Ising model on the close-packed bilayer, with J₁, J₁′, J₃′ and J₄

The infinite close-packed bilayer consists of the integer points (x, y, z) with z = 0 or 1 and x − y ≡ z mod 3, with metric R² = x² + xy + y² + 2z². Each site has a spin σ = ±1, and H = Σ J σᵢσⱼ, counting each pair once, with couplings labelled by symmetry class.

class | R² | example | pairs per site
1 | 3 | (0,0,0) to (1,1,0), Δz = 0 | 3
1′ | 3 | (0,0,0) to (1,0,1), Δz = ±1 | 3/2
3′ | 9 | (0,0,0) to (2,1,1), Δz = ±1 | 3
4 | 12 | (0,0,0) to (2,2,0) | 3

Bound the ground-state energy per site, E₀, for (J₁, J₁′, J₃′, J₄) = (−4, 3, −2, 2), (3, 1, −1, 1), (4, 2, 1, 1), (3, −2, −1, 1) and (10, −2, 5, −1).

With spatial averages C = ⟨σᵢσⱼ⟩, the energy per site is E = 3J₁C₁ + (3/2)J₁′C₁′ + 3J₃′C₃′ + 3J₄C₄. An inequality that holds in every state of a small cluster can be averaged over all the cluster's symmetry images. That makes it a linear constraint on these moments in any configuration, periodic or not. Below, a, b, c, … are the values on a cluster's sites, in order, and brackets give the classes of their pairs. Each step adds a constraint that the last optimum violates, and minimizes E again. The steps were picked from a wider search, with the final certificate known.

For (−4, 3, −2, 2), E = −12C₁ + (9/2)C₁′ − 6C₃′ + 6C₄. Term by term, E ≥ −57/2 at the moments (C₁, C₁′, C₃′, C₄) = (1, −1, 1, −1).
On the straight row a (0,0,0), b (1,1,0), c (2,2,0) [ab, bc in class 1; ac in 4], ⟨(a−b+c)²⟩ = 3 − 4C₁ + 2C₄ ≥ 1, as the sum is odd, so L₁ = 1 − 2C₁ + C₄ ≥ 0. It was −2 at the last optimum; now linear programming gives E ≥ −33/2 at (1, −1, 1, 1).
On the triangle a (0,0,0), b (1,1,0), c (0,−1,1) [ab in 1; ac in 1′; bc in 3′], (a−b+c)² ≥ 1 gives L₂ = 1 − C₁ + C₁′ − C₃′ ≥ 0. It was −2; now E ≥ −12 at (0, 0, 1, −1).
On (−2,1,0), (0,3,0), (1,0,1) [ac, bc in 3′; ab in 4], (a+b−c)² ≥ 1 gives L₃ = 1 − 2C₃′ + C₄ ≥ 0. It was −2; now E ≥ −21/2 at (0, −1, 0, −1).
On (0,0,0), (2,2,0), (−2,4,0) [all pairs in class 4], (a+b+c)² ≥ 1 gives L₄ = 1 + 3C₄ ≥ 0. It was −2; now E ≥ −19/2 at (1/3, −1/3, 1/3, −1/3).
The certificate is E + 19/2 = (15/4)L₁ + (9/2)L₂ + (3/4)L₃ + (1/2)L₄, in which no term is negative. From above, a search of periodic cells suggests σ = −1 only where x − y ≡ 0, 1 mod 4 (8-site cell). Per cell 8 of 24, 8 of 12, 8 of 24 and 16 of 24 pairs are antiparallel, which matches the optimum, so E₀ = −19/2.
Relative to the ordering energy (a uniformly random configuration’s energy minus this one’s), 19/2, the gap went 200%, 74%, 26%, 11%, 0, and dropping one constraint reopens it to 53% (L₁), 74% (L₂), 11% (L₃) or 11% (L₄). The simpler choice of σ = +1 everywhere has moments (1, 1, 1, 1), so the certificate's nonzero term is L₄ = 4, and it lies (1/2)·4 = 2 above the lower bound.

For (3, 1, −1, 1), E = 9C₁ + (3/2)C₁′ − 3C₃′ + 3C₄. With L₁ to L₄, E ≥ −25/2 at (−1, −1, 1/3, −1/3).
On (0,0,0), (1,1,0), (−1,2,0) [all pairs in class 1], (a+b+c)² ≥ 1 gives L₅ = 1 + 3C₁ ≥ 0. It was −2; now E ≥ −13/2 at (−1/3, −1, 1/3, −1/3).
On (0,0,0), (1,1,0), (1,0,1) [ab in 1; ac, bc in 1′], (a+b+c)² ≥ 1 gives L₆ = 1 + C₁ + 2C₁′ ≥ 0. It was −4/3; now E ≥ −11/2 at (−1/3, −1/3, 1/3, −1/3).
The certificate is E + 11/2 = (3/2)L₃ + (1/2)L₄ + (11/4)L₅ + (3/4)L₆. Take σ = −1 only where y + 2z ≡ 0, 1 mod 4 (8-site cell). Per cell 16 of 24, 8 of 12, 8 of 24 and 16 of 24 pairs are antiparallel, which matches the optimum, so E₀ = −11/2.
Relative to the ordering energy, 11/2, the gap went 127%, 18%, 0, and dropping one constraint reopens it to 36% (L₃), 18% (L₄), 100% (L₅) or 18% (L₆). For general couplings the multipliers are −3J₃′/2 on L₃, (J₃′ + 2J₄)/2 on L₄, (4J₁ − J₁′)/4 on L₅ and 3J₁′/4 on L₆. Varying J₁′ alone, the proof holds for 0 ≤ J₁′ ≤ 12.

For (4, 2, 1, 1), E = 12C₁ + 3C₁′ + 3C₃′ + 3C₄. With L₁ to L₆, E ≥ −9 at (−1/3, −1/3, −1, −1/3).
On the sites of L₃, (a+b+c)² ≥ 1 gives L₇ = 1 + 2C₃′ + C₄ ≥ 0. It was −4/3; now E ≥ −7 at (−1/3, −1/3, −1/3, −1/3).
On a (0,0,0), b (1,1,0), c (−1,2,0), d (0,−1,1), e (2,1,1) [ab, ac, bc in 1; ad, be in 1′; ae, bd, cd, ce in 3′; de in 4], ⟨(a+b+c+d+e)²⟩ = 5 + 6C₁ + 4C₁′ + 8C₃′ + 2C₄ ≥ 1, so L₈ = 2 + 3C₁ + 2C₁′ + 4C₃′ + C₄ ≥ 0. It was −4/3; now E ≥ −6 at (−1/3, −1/3, 0, −1/3).
On a (0,0,0), b (1,1,0), c (0,−1,1), d (1,0,1), e (2,1,1) [ab, cd, de in 1; ac, ad, bd, be in 1′; ae, bc in 3′; ce in 4], ⟨(a+b+c+d+e)²⟩ = 5 + 6C₁ + 8C₁′ + 4C₃′ + 2C₄ ≥ 1, so L₉ = 2 + 3C₁ + 4C₁′ + 2C₃′ + C₄ ≥ 0. It was −2/3; now E ≥ −17/3 at (−1/3, −1/9, −1/9, −1/3).
The certificate is E + 17/3 = (2/3)L₄ + 3L₅ + (1/2)L₈ + (1/2)L₉. Take σ = −1 only where 3x + z ≡ 0, 3, 7 mod 9 (6-site cell). Per cell 12 of 18, 5 of 9, 10 of 18 and 12 of 18 pairs are antiparallel, which matches the optimum, so E₀ = −17/3.
Relative to the ordering energy, 17/3, the gap went 59%, 24%, 5.9%, 0, and dropping one constraint reopens it to 24% (L₄), 106% (L₅), 5.9% (L₈) or 5.9% (L₉). As C₁′ = −1/9 − (1/18)L₄ − (1/6)L₅ − (1/6)L₈ + (1/3)L₉, any configuration within ε of E₀ has −1/9 − (1/3)ε ≤ C₁′ ≤ −1/9 + (2/3)ε.

For (3, −2, −1, 1), E = 9C₁ − 3C₁′ − 3C₃′ + 3C₄. With L₁ to L₉, E ≥ −8 at (−1/3, 1, 1/3, −1/3).
On the sites of L₆, (a+b−c)² ≥ 1 gives L₁₀ = 1 + C₁ − 2C₁′ ≥ 0. It was −4/3; now E ≥ −6 at (−1/3, 1/3, 1/3, −1/3).
On the sites of L₉, ⟨(c+d+e−a−b)²⟩ = 5 + 6C₁ − 8C₁′ − 4C₃′ + 2C₄ ≥ 1, so L₁₁ = 2 + 3C₁ − 4C₁′ − 2C₃′ + C₄ ≥ 0. It was −4/3; now E ≥ −5 at (−1/3, 0, 1/3, −1/3).
On the sites of L₈, ⟨(a+b+c−d−e)²⟩ = 5 + 6C₁ − 4C₁′ − 8C₃′ + 2C₄ ≥ 1, so L₁₂ = 2 + 3C₁ − 2C₁′ − 4C₃′ + C₄ ≥ 0. It was −2/3; now E ≥ −14/3 at (−1/3, 1/9, 1/9, −1/3).
The certificate is E + 14/3 = (2/3)L₄ + 2L₅ + (1/2)L₁₁ + (1/2)L₁₂. Take σ = +1 only where x ≡ 0 mod 3 (6-site cell). Per cell 12 of 18, 4 of 9, 8 of 18 and 12 of 18 pairs are antiparallel, which matches the optimum, so E₀ = −14/3.
Relative to the ordering energy, 14/3, the gap went 71%, 29%, 7.1%, 0, and dropping one constraint reopens it to 29% (L₄), 29% (L₅), 7.1% (L₁₁) or 7.1% (L₁₂). For general couplings the multipliers are (J₁′ + 2J₃′ + 12J₄)/12 on L₄, (4J₁ + J₁′ + 2J₃′)/4 on L₅, (J₃′ − J₁′)/2 on L₁₁ and (J₁′ − 4J₃′)/4 on L₁₂. Varying J₃′ alone, the proof holds for −2 ≤ J₃′ ≤ −1/2. Below −2 the structure is beaten by σ = −1 only where y + 2z ≡ 0, 1 mod 4 (8-site cell), with moments (−1/3, −1/3, 1/3, −1/3). Above −1/2 it is beaten by σ = −1 only where y ≡ 0, 1 mod 4 (8-site cell), with moments (−1/3, 1/3, −1/3, −1/3).

For (10, −2, 5, −1), E = 30C₁ − 3C₁′ + 15C₃′ − 3C₄. With L₁ to L₁₂, E ≥ −24 at (−1/3, 1/3, −2/3, 1).
On (0,0,0), (−1,2,0), (2,1,1) [ab in 1; ac, bc in 3′], (a+b+c)² ≥ 1 gives L₁₃ = 1 + C₁ + 2C₃′ ≥ 0. It was −2/3; now E ≥ −19 at (−1/3, 1/3, −1/3, 1).
On (0,0,0), (2,2,0), (1,0,1) [ac in 1′; bc in 3′; ab in 4], (b+c−a)² ≥ 1 gives L₁₄ = 1 − C₁′ + C₃′ − C₄ ≥ 0. It was −2/3; now E ≥ −17 at (−1/3, 1/3, −1/3, 1/3).
The certificate is E + 17 = 8L₅ + 6L₁₃ + 3L₁₄. Take σ = −1 only where x + y ≡ 0 mod 2 (4-site cell). Per cell 8 of 12, 4 of 6, 8 of 12 and 0 of 12 pairs are antiparallel, and the moments are (−1/3, −1/3, −1/3, 1), so E₀ = −17.
Relative to the ordering energy, 17, the gap went 41%, 12%, 0, and dropping one constraint reopens it to 94% (L₅), 9.4% (L₁₃) or 12% (L₁₄). The simpler choice of σ = −1 only where z ≡ 1 mod 2 (2-site cell) has moments (1, −1, −1, 1), so the certificate's nonzero term is L₅ = 4, and it lies 8·4 = 32 above the lower bound.

The searches whose results were kept took 0.8 s.